Bazley against Temple for masses 3, 1 and 10 and charges −1/2, −1 and 20

In the 3D continuum (ħ = 1), three particles with masses 3, 1 and 10 and charges −1/2, −1 and 20 have
H = p₁²/6 + p₂²/2 + p₃²/20 + 1/(2r₁₂) − 10/r₁₃ − 20/r₂₃.
E is the bottom of the spectrum at zero total momentum.

Final and intermediate bounds are rounded outwards (lower ones down, upper ones up), with the masses around a fixed centre rounded up. Gaps come from the printed bounds.

1. Bazley's projection. Since p₃² = (p₁ + p₂)² = p₁²/4 − p₂²/3 + (4/3)((3/4)p₁ + p₂)², the kinetic energy is at least that of masses 2.80 and 1.04 around a fixed centre. Without 1/(2r₁₂) the ground state is exp(−28r₁₃ − 20.8r₂₃), at −140 − 208 = −348, and the next level is 105 higher. That alone gives E ≥ −348. The bare ground state has ⟨r₁₂⟩ = 3/56 + 3/41.6 − (3·28² + 7·28·20.8 + 3·20.8²)/(2·48.8³) ≤ 0.09245, so by Cauchy–Schwarz 1/(2r₁₂) is at least (1/2)/0.09245 times its projector. That lifts this one state and leaves the next level where it is.
E ≥ −348 + min((1/2)/0.09245, 105) ≥ −342.592. It also shows that H's second level is at least −243.

2. Unscreened exponents. For ψ = exp(−23.1r₁₃ − 18.2r₂₃),
Hψ/ψ = −297.7975 + 0.01/r₁₃ + 0.02/r₂₃ + 1/(2r₁₂) − 42.042·cos θ, with θ the angle at 3.
1/r₁₃ has mean and standard deviation 23.1, and 1/r₂₃ has 18.2; cos θ has mean 0 and variance 1/3. These are independent. Particle 2's cloud has the potential 1/r − (18.2 + 1/r)e^(−36.4r), and ⟨1/r₁₂²⟩ = ∫k dk/((1 + k²/2134.44)(1 + k²/1324.96))².
⟨1/r₁₂⟩ = 23.1·18.2·(23.1² + 3·23.1·18.2 + 18.2²)/41.3³ ≈ 12.688753
⟨1/r₁₂²⟩ = 2·420.42²·864.85/202.37² − 8·420.42⁴·ln(23.1/18.2)/202.37³ ≈ 275.55513, so Var(1/r₁₂) ≈ 114.55
⟨1/(r₁₂r₁₃)⟩ = 23.1²·18.2·59.5/41.3² ≈ 338.77567, so their covariance is about 45.665
⟨1/(r₁₂r₂₃)⟩ = 18.2²·23.1·64.4/41.3² ≈ 288.89533, so their covariance is about 57.960
⟨cos θ/r₁₂⟩ = 420.42²/41.3³ ≈ 2.5091
H's mean is −297.7975 + 0.01·23.1 + 0.02·18.2 + (1/2)·12.688753, between −290.859 and −290.858, so E ≤ −290.858. Its variance, about (0.01·23.1)² + (0.02·18.2)² + 42.042²/3 + (1/4)·114.55 + 0.01·45.665 + 0.02·57.960 − 42.042·2.5091, is at most 514.2.
Temple's inequality, mean − variance/(second level − mean), gives E ≥ −290.859 − 514.2/(290.858 − 243) ≥ −301.604.

3. Screened exponents. For ψ = exp(−22.8r₁₃ − 18r₂₃),
Hψ/ψ = −290.832 − 0.12/r₁₃ − 0.2/r₂₃ + 1/(2r₁₂) − 41.04·cos θ.
1/r₁₃ has mean and standard deviation 22.8, and 1/r₂₃ has 18.
⟨1/r₁₂⟩ = 22.8·18·(22.8² + 3·22.8·18 + 18²)/40.8³ ≈ 12.53872
⟨1/r₁₂²⟩ = 2·410.4²·843.84/195.84² − 8·410.4⁴·ln(22.8/18)/195.84³ ≈ 269.0648, so Var(1/r₁₂) ≈ 111.85
⟨1/(r₁₂r₁₃)⟩ = 22.8²·18·58.8/40.8² ≈ 330.5211, so their covariance is about 44.638
⟨1/(r₁₂r₂₃)⟩ = 18²·22.8·63.6/40.8² ≈ 282.2388, so their covariance is about 56.542
⟨cos θ/r₁₂⟩ = 410.4²/40.8³ ≈ 2.4799
H's mean is −290.832 − 0.12·22.8 − 0.2·18 + (1/2)·12.53872, between −290.899 and −290.898, so E ≤ −290.898. Its variance, about (0.12·22.8)² + (0.2·18)² + 41.04²/3 + (1/4)·111.85 − 0.12·44.638 − 0.2·56.542 − 41.04·2.4799, is at most 491.4.
Temple's inequality gives E ≥ −290.899 − 491.4/(290.898 − 243) ≥ −301.159.

Result: −301.159 ≤ E ≤ −290.898. Relative to the trial state's total binding, 290.898, the gaps are 19.6% (no repulsion), 17.8% (Bazley), 3.7% (Temple, unscreened exponents) and 3.5% (Temple, screened exponents). A large basis gives −291.925 (uncertified), 9.234 above the lower bound and 1.027 below the upper. By Eckart's inequality, the ground state's weight in exp(−22.8r₁₃ − 18r₂₃) is at least (290.898 − 243)/(301.159 − 243) ≥ 0.82.

Second case. Three particles with masses 3, 1 and 10 and charges −3/4, −1 and 20 have
H = p₁²/6 + p₂²/2 + p₃²/20 + 3/(4r₁₂) − 15/r₁₃ − 20/r₂₃.

1. Bazley's projection. Since p₃² = (p₁ + p₂)² = 0.46p₁² − 23p₂²/27 + (50/27)(0.54p₁ + p₂)², the kinetic energy is at least that of masses 2.64 and 1.10 around a fixed centre. Without 3/(4r₁₂) the ground state is exp(−39.6r₁₃ − 22r₂₃), at −297 − 220 = −517, and the next level is 165 higher. That alone gives E ≥ −517. The bare ground state has ⟨r₁₂⟩ = 3/79.2 + 3/44 − (3·39.6² + 7·39.6·22 + 3·22²)/(2·61.6³) ≤ 0.07985, so by Cauchy–Schwarz 3/(4r₁₂) is at least (3/4)/0.07985 times its projector.
E ≥ −517 + min((3/4)/0.07985, 165) ≥ −507.61. It also shows that H's second level is at least −352.

2. Unscreened exponents. For ψ = exp(−34.6r₁₃ − 18.2r₂₃),
Hψ/ψ = −13247/30 − 1/(150r₁₃) + 0.02/r₂₃ + 3/(4r₁₂) − 62.972·cos θ, with θ the angle at 3.
1/r₁₃ has mean and standard deviation 34.6, and 1/r₂₃ has 18.2; cos θ has mean 0 and variance 1/3. These are independent. Particle 2's cloud has the potential 1/r − (18.2 + 1/r)e^(−36.4r), and ⟨1/r₁₂²⟩ = ∫k dk/((1 + k²/4788.64)(1 + k²/1324.96))².
⟨1/r₁₂⟩ = 34.6·18.2·(34.6² + 3·34.6·18.2 + 18.2²)/52.8³ ≈ 14.6205
⟨1/r₁₂²⟩ = 2·629.72²·1528.4/865.92² − 8·629.72⁴·ln(34.6/18.2)/865.92³ ≈ 371.888, so Var(1/r₁₂) ≈ 158.13
⟨1/(r₁₂r₁₃)⟩ = 34.6²·18.2·71/52.8² ≈ 554.899, so their covariance is about 49.030
⟨1/(r₁₂r₂₃)⟩ = 18.2²·34.6·87.4/52.8² ≈ 359.304, so their covariance is about 93.211
⟨cos θ/r₁₂⟩ = 629.72²/52.8³ ≈ 2.6940
H's mean is −13247/30 − (1/150)·34.6 + 0.02·18.2 + (3/4)·14.6205, between −430.47 and −430.46, so E ≤ −430.46. Its variance, about ((1/150)·34.6)² + (0.02·18.2)² + 62.972²/3 + (9/16)·158.13 − 0.01·49.030 + 0.03·93.211 − 94.458·2.6940, is at most 1159.
Temple's inequality, mean − variance/(second level − mean), gives E ≥ −430.47 − 1159/(430.46 − 352) ≥ −445.25.

3. Screened exponents. For ψ = exp(−34.4r₁₃ − 17.8r₂₃),
Hψ/ψ = −129197/300 − 7/(75r₁₃) − 0.42/r₂₃ + 3/(4r₁₂) − 61.232·cos θ.
1/r₁₃ has mean and standard deviation 34.4, and 1/r₂₃ has 17.8.
⟨1/r₁₂⟩ = 34.4·17.8·(34.4² + 3·34.4·17.8 + 17.8²)/52.2³ ≈ 14.36627
⟨1/r₁₂²⟩ = 2·612.32²·1500.2/866.52² − 8·612.32⁴·ln(34.4/17.8)/866.52³ ≈ 359.3987, so Var(1/r₁₂) ≈ 153.01
⟨1/(r₁₂r₁₃)⟩ = 34.4²·17.8·70/52.2² ≈ 541.1204, so their covariance is about 46.921
⟨1/(r₁₂r₂₃)⟩ = 17.8²·34.4·86.6/52.2² ≈ 346.3980, so their covariance is about 90.678
⟨cos θ/r₁₂⟩ = 612.32²/52.2³ ≈ 2.6360
H's mean is −129197/300 − (7/75)·34.4 − 0.42·17.8 + (3/4)·14.36627, between −430.57 and −430.56, so E ≤ −430.56. Its variance, about ((7/75)·34.4)² + (0.42·17.8)² + 61.232²/3 + (9/16)·153.01 − 0.14·46.921 − 0.63·90.678 − 91.848·2.6360, is at most 1097.
Temple's inequality gives E ≥ −430.57 − 1097/(430.56 − 352) ≥ −444.54.

Result: −444.54 ≤ E ≤ −430.56. Relative to the trial state's total binding, 430.56, the gaps are 20.1% (no repulsion), 17.9% (Bazley), 3.4% (Temple, unscreened exponents) and 3.2% (Temple, screened exponents). A large basis gives −432.09 (uncertified). By Eckart's inequality, the ground state's weight in exp(−34.4r₁₃ − 17.8r₂₃) is at least (430.56 − 352)/(444.54 − 352) ≥ 0.84.